Order of two Bloch levels at Y in an orthorhombic lattice with space group Pma2

A particle in the infinite continuum has H = −∇² + V, with

V = −0.3 C₁ − 0.2 C₂ − 0.2 C₃ + 0.1 C₄
C₁ = cos z
C₂ = sin z
C₃ = cos y cos z
C₄ = sin x sin y

The coordinates are the phases bᵢ·r of the cell's reciprocal basis, so ∇² = ∂x² + 1.5∂y² + 0.5∂z², with energies in units of ħ²b₁²/2m. Reciprocal vectors G = (h, j, l) have integer entries, and |G|² = h² + 1.5j² + 0.5l².

At Bloch vector k = (0, 1/2, 0), sector A is odd under (x, y, z) → (−x, −y, z) and (x + π, −y, z). Sector B is even under (−x + π, y, z) and (x + π, −y, z). Bound their lowest levels, E_A and E_B, and Δ = E_B − E_A.

Bounds are rounded outwards (lower ones down, upper ones up). Percentages, and bounds on Δ for this V, come from the printed numbers.

Term by term V ≥ −(0.3×1 + 0.2×1 + 0.2×1 + 0.1×1) = −0.8, and subdividing the cell proves V ≥ v = −0.564.

Sector A has symmetrized waves of kinetic energy 0.375, 0.875, 0.875, …, of which eleven are needed.

function | kinetic energy t | mean square
f₁ = sin(y/2) | 0.375 | 1/2
f₂ = sin(y/2) sin z | 0.875 | 1/4
f₃ = sin(y/2) cos z | 0.875 | 1/4
f₄ = sin x cos(y/2) | 1.375 | 1/4
f₅ = sin x cos(y/2) sin z | 1.875 | 1/8
f₆ = sin(y/2) sin 2z | 2.375 | 1/4
f₇ = sin(y/2) cos 2z | 2.375 | 1/4
f₈ = sin(3y/2) cos z | 3.875 | 1/4
f₉ = sin x cos(3y/2) | 4.375 | 1/4
f₁₀ = sin x cos(3y/2) sin z | 4.875 | 1/8
f₁₁ = sin(3y/2) sin 2z | 5.375 | 1/4

C₁f₁ = f₃
C₂f₁ = f₂
C₃f₁ = −(1/2) f₃ + (1/2) f₈
C₄f₁ = (1/2) f₄ − (1/2) f₉
Vf₁ = −0.2 f₂ − 0.2 f₃ + 0.05 f₄ − 0.1 f₈ − 0.05 f₉
C₁f₂ = (1/2) f₆
C₂f₂ = (1/2) f₁ − (1/2) f₇
C₃f₂ = −(1/4) f₆ + (1/4) f₁₁
C₄f₂ = (1/2) f₅ − (1/2) f₁₀
Vf₂ = −0.1 f₁ + 0.05 f₅ − 0.1 f₆ + 0.1 f₇ − 0.05 f₁₀ − 0.05 f₁₁

So f₁ has energy θ = 0.375, and squared couplings (after normalization) w₂ = 0.2²/2 = 0.02, w₃ = 0.2²/2 = 0.02, w₄ = 0.05²/2 = 0.00125, w₈ = 0.1²/2 = 0.005 and w₉ = 0.05²/2 = 0.00125. Orthogonal to f₁ and f₂, H ≥ t + v ≥ 0.875 − 0.564 = 0.311. So E = 0.183 is a lower bound if the Schur complement of H − E on f₁ and f₂ is nonnegative. Each other function lowers that by at most the product of its couplings over t + v − E, which leaves 1/2 × [[a, b], [b, c]], with
a = 0.192 − 0.02/0.128 − 0.00125/0.628 − 0.005/3.128 − 0.00125/3.628 ≥ 0.0318
c = 0.346 − 0.000625/1.128 − 0.01/1.628 − 0.000625/4.128 − 0.00125/4.628 ≥ 0.3388
b = −0.1
As a > 0 and ac ≥ b², E_A ≥ 0.183. From above, f₁ + u f₂ has energy (0.375 − 0.2 u + 0.4375 u²)/(1 + 0.5 u²), and u = 0.37 gives E_A ≤ 0.338.

Sector B starts at t = 0.375, 0.875, 0.875, …, of which twelve are needed.

function | t | mean square
g₁ = cos(y/2) | 0.375 | 1/2
g₂ = cos(y/2) cos z | 0.875 | 1/4
g₃ = cos(y/2) sin z | 0.875 | 1/4
g₄ = sin x sin(y/2) | 1.375 | 1/4
g₅ = sin x sin(y/2) cos z | 1.875 | 1/8
g₆ = cos(y/2) cos 2z | 2.375 | 1/4
g₇ = cos(y/2) sin 2z | 2.375 | 1/4
g₈ = cos(3y/2) | 3.375 | 1/2
g₉ = cos(3y/2) cos z | 3.875 | 1/4
g₁₀ = sin x sin(3y/2) | 4.375 | 1/4
g₁₁ = sin x sin(3y/2) cos z | 4.875 | 1/8
g₁₂ = cos(3y/2) cos 2z | 5.375 | 1/4

C₁g₁ = g₂
C₂g₁ = g₃
C₃g₁ = (1/2) g₂ + (1/2) g₉
C₄g₁ = (1/2) g₄ + (1/2) g₁₀
Vg₁ = −0.4 g₂ − 0.2 g₃ + 0.05 g₄ − 0.1 g₉ + 0.05 g₁₀
C₁g₂ = (1/2) g₁ + (1/2) g₆
C₂g₂ = (1/2) g₇
C₃g₂ = (1/4) g₁ + (1/4) g₆ + (1/4) g₈ + (1/4) g₁₂
C₄g₂ = (1/2) g₅ + (1/2) g₁₁
Vg₂ = −0.2 g₁ + 0.05 g₅ − 0.2 g₆ − 0.1 g₇ − 0.05 g₈ + 0.05 g₁₁ − 0.05 g₁₂

Here θ = 0.375, and w₂ = 0.4²/2 = 0.08, w₃ = 0.2²/2 = 0.02, w₄ = 0.05²/2 = 0.00125, w₉ = 0.1²/2 = 0.005 and w₁₀ = 0.05²/2 = 0.00125. Keeping g₁ and g₂, with E = 0.14 below 0.875 − 0.564:
a = 0.235 − 0.02/0.171 − 0.00125/0.671 − 0.005/3.171 − 0.00125/3.671 ≥ 0.1142
c = 0.3675 − 0.000625/1.171 − 0.025/1.671 − 0.0025/2.671 − 0.000625/4.171 − 0.00125/4.671 ≥ 0.3506
b = −0.2
As a > 0 and ac ≥ b², E_B ≥ 0.14. From above, g₁ + u g₂ has energy (0.375 − 0.4 u + 0.4375 u²)/(1 + 0.5 u²), and u = 0.64 gives E_B ≤ 0.248.

So far −0.198 ≤ Δ ≤ 0.065, which leaves the order open. Now let P project on a sector's n functions of least kinetic energy, listed above or not. Ritz's upper bound ignores the rest. Schur's lower bound keeps the couplings to them, but lowers V to −0.564 among them. Aronszajn's lowers W = V + 0.564 ≥ 0 to WP(PWP)⁻¹PW, and also bounds the second level, which Temple's inequality needs.

sector | n | Ritz (upper) | Schur | Aronszajn | Temple | (upper − best lower)/splitting | time
A | 1 | 0.38 | 0.13 | 0.17 | no bound | 243% | 6 ms
A | 3 | 0.3049 | 0.2990 | 0.2991 | 0.2858 | 6.7% | 5 ms
A | 8 | 0.3025 | 0.3004 | 0.3004 | 0.2911 | 2.4% | 6 ms
A | 21 | 0.300716 | 0.300623 | 0.300625 | 0.299969 | 0.11% | 7 ms
A | 50 | 0.30063401 | 0.30063372 | 0.30063372 | 0.30062889 | 0.00034% | 12 ms
B | 1 | 0.38 | 0.02 | 0.10 | no bound | 324% | 6 ms
B | 3 | 0.2219 | 0.2118 | 0.2125 | 0.1926 | 11% | 6 ms
B | 8 | 0.2163 | 0.2141 | 0.2141 | 0.2052 | 2.5% | 5 ms
B | 21 | 0.21446 | 0.21431 | 0.21431 | 0.21338 | 0.17% | 7 ms
B | 50 | 0.21432619 | 0.21432588 | 0.21432588 | 0.21432126 | 0.00036% | 13 ms

Hence −0.08630813 ≤ Δ ≤ −0.08630753, and B is lower. Among all the levels at this k (uncertified), E_A is band 2 and E_B is band 1.

First-order perturbation theory gives Δ = 0, missing the splitting. Second order gives 0.375 − 0.04/0.5 − 0.00125/1 − 0.005/3.5 − 0.00125/4 ≈ 0.2920 for A, which is provably too low, by about 10% of |Δ|. For B it gives 0.375 − 0.1/0.5 − 0.00125/1 − 0.005/3.5 − 0.00125/4 ≈ 0.1720, which is provably too low, by about 49% of |Δ|.

With λV in place of V, the two unrounded second-order sums predict Δ ≈ −0.12 λ².

λ | predicted | certified Δ
−1 | −0.120 | [−0.0864, −0.0863]
0.25 | −0.00750 | [−0.00729, −0.00728]
0.5 | −0.0300 | [−0.0270, −0.0269]
1 | −0.120 | [−0.0864, −0.0863]
2 | −0.480 | [−0.226, −0.225]
4 | −1.92 | [−0.495, −0.494]